The order of the low levels of BeH₂⁴⁺ (isosceles triangle with apex angle 90°, R = 2 bohr)

Two electrons move in the continuum around fixed nuclei: Be and H(2) are each a distance R from H(1), at an angle of 90°, where R = 2. In atomic units Ĥ = h₁ + h₂ + 1/r₁₂, with h = −∇²/2 − 4/r_Be − 1/r_H(1) − 1/r_H(2). Energies omit the nuclear repulsion, 1/2 + 4/2 + 4/2.828 ≈ 3.914. The point group is Cs, with Be at (0.75, 0, 0), H(1) at (−1.04, −0.89, 0) and H(2) at (−1.94, 0.89, 0). Levels are numbered 1¹A′, 2¹A′, … in each sector. How much of their order can be proved?

Bounds are rounded outwards (lower ones down, upper ones up). Gaps come from the printed numbers.

The states of h below −0.85 are counted by the eigenvalues above 1 of its Birman–Schwinger kernel. Expanding that in 1950 Sturmians, with a bound on the rest, shows that eigenvalue number 30 is at most 0.99, so there are only 29: 19×a′ + 10×a″. Gaussian orbitals |i⟩ approximate those, and 11×a′ + 4×a″ more allow for correlation. Bounds on their residuals prove h ≥ Σ eᵢ|i⟩⟨i| − 0.85(1 − P), where P projects on all 44. These are the main ones used below, with their radius about the centre of charge, their mean inverse distance from each kind of centre (which shows where they sit) and their e:

orbital | √⟨r²⟩ | ⟨1/r_Be⟩ | ⟨1/r_H(1)⟩ | ⟨1/r_H(2)⟩ | e
1a′ | 0.856 | 4.02 | 0.50 | 0.35 | −8.888
2a′ | 1.28 | 0.86 | 0.97 | 0.52 | −3.283
3a′ | 1.47 | 0.98 | 0.51 | 0.41 | −2.853
1a″ | 1.46 | 1.01 | 0.49 | 0.35 | −2.816
4a′ | 1.9 | 1.04 | 0.37 | 0.29 | −2.653
5a′ | 2.0 | 0.63 | 0.68 | 0.92 | −2.283

Without repulsion a configuration has its bare energy, the sum of its e. A state with an electron outside P is only known to lie above −8.888 − 0.85 = −9.738, a ceiling on every bound from these orbitals. Bazley's projection restores part of the repulsion: by Cauchy–Schwarz, 1/r₁₂ is at least the operator that is (Q r₁₂ Q)⁻¹ on a set Q of configurations and 0 elsewhere, so that replacement lowers every level. Here Q holds all 1936 products, and the true Ĥ in the same space gives upper bounds (30 s). Each gap is relative to the level's distance below the one-electron ion at −8.854.

level | leading configuration (uncertified) | its bare energy | lower | upper | gap
1¹A′ | (1a′)² 98% | −8.888 − 8.888 = −17.776 | −15.582 | −15.356 | 3.5%
1³A′ | 1a′ 2a′ 94% | −8.888 − 3.283 = −12.171 | −11.493 | −11.451 | 1.6%
2¹A′ | 1a′ 2a′ 90% | −8.888 − 3.283 = −12.171 | −11.446 | −11.394 | 2.0%
2³A′ | 1a′ 3a′ 86% | −8.888 − 2.853 = −11.741 | −10.959 | −10.914 | 2.2%
3¹A′ | 1a′ 3a′ 78% | −8.888 − 2.853 = −11.741 | −10.918 | −10.866 | 2.6%
1³A″ | 1a′ 1a″ 94% | −8.888 − 2.816 = −11.704 | −10.872 | −10.828 | 2.2%
1¹A″ | 1a′ 1a″ 89% | −8.888 − 2.816 = −11.704 | −10.812 | −10.758 | 2.8%
3³A′ | 1a′ 4a′ 90% | −8.888 − 2.653 = −11.541 | −10.772 | −10.726 | 2.5%
4¹A′ | 1a′ 4a′ 87% | −8.888 − 2.653 = −11.541 | −10.682 | −10.619 | 3.6%
4³A′ | 1a′ 5a′ 74% | −8.888 − 2.283 = −11.171 | −10.629 | −10.574 | 3.2%
5¹A′ | 1a′ 5a′ 65% | −8.888 − 2.283 = −11.171 | −10.583 | −10.517 | 4.0%

The same calculation puts every other level at −10.426 or above, so exactly 6·1 + 5·3 = 21 states lie lower, counting each level's spin and spatial degeneracy. The proved order is 1¹A′ < 1³A′ < 2¹A′ < {2³A′, 3¹A′, 1³A″} < {1¹A″, 3³A′} < {4¹A′, 4³A′, 5¹A′}, with chains of overlapping enclosures in braces. Within braces, 2³A′ lies below 1³A″; 4¹A′ lies below 5¹A′.

Separate Temple–Lehmann bounds with correlated Gaussians narrow 1¹A′ to [−15.3661690, −15.3661584], 1³A′ to [−11.453151, −11.452509], 2¹A′ to [−11.3982, −11.3961] and 1³A″ to [−10.830169, −10.829555]. That sharpens the order to 1¹A′ < 1³A′ < 2¹A′ < {2³A′, 3¹A′} < 1³A″ < {1¹A″, 3³A′} < {4¹A′, 4³A′, 5¹A′}. Within braces, 4¹A′ lies below 5¹A′.

Where one configuration makes up at least half of both a triplet and a singlet of the same symmetry, the best of these enclosures test Hund's rule. The means are those of the pure configuration in each spin:

configuration | levels | ⟨r₁₂⟩ | ⟨1/r₁₂⟩ | singlet − triplet | lower level
1a′ 2a′ | 1³A′, 2¹A′ | 1.60, 1.57 | 0.748, 0.858 | [0.054309, 0.057051] | triplet
1a′ 3a′ | 2³A′, 3¹A′ | 1.38, 1.31 | 0.888, 1.02 | [−0.004, 0.093] | undecided
1a′ 1a″ | 1³A″, 1¹A″ | 1.32, 1.25 | 0.914, 1.05 | [0.017555, 0.072169] | triplet
1a′ 4a′ | 3³A′, 4¹A′ | 1.43, 1.38 | 0.840, 1.01 | [0.044, 0.153] | triplet
1a′ 5a′ | 4³A′, 5¹A′ | 2.37, 2.35 | 0.557, 0.630 | [−0.009, 0.112] | undecided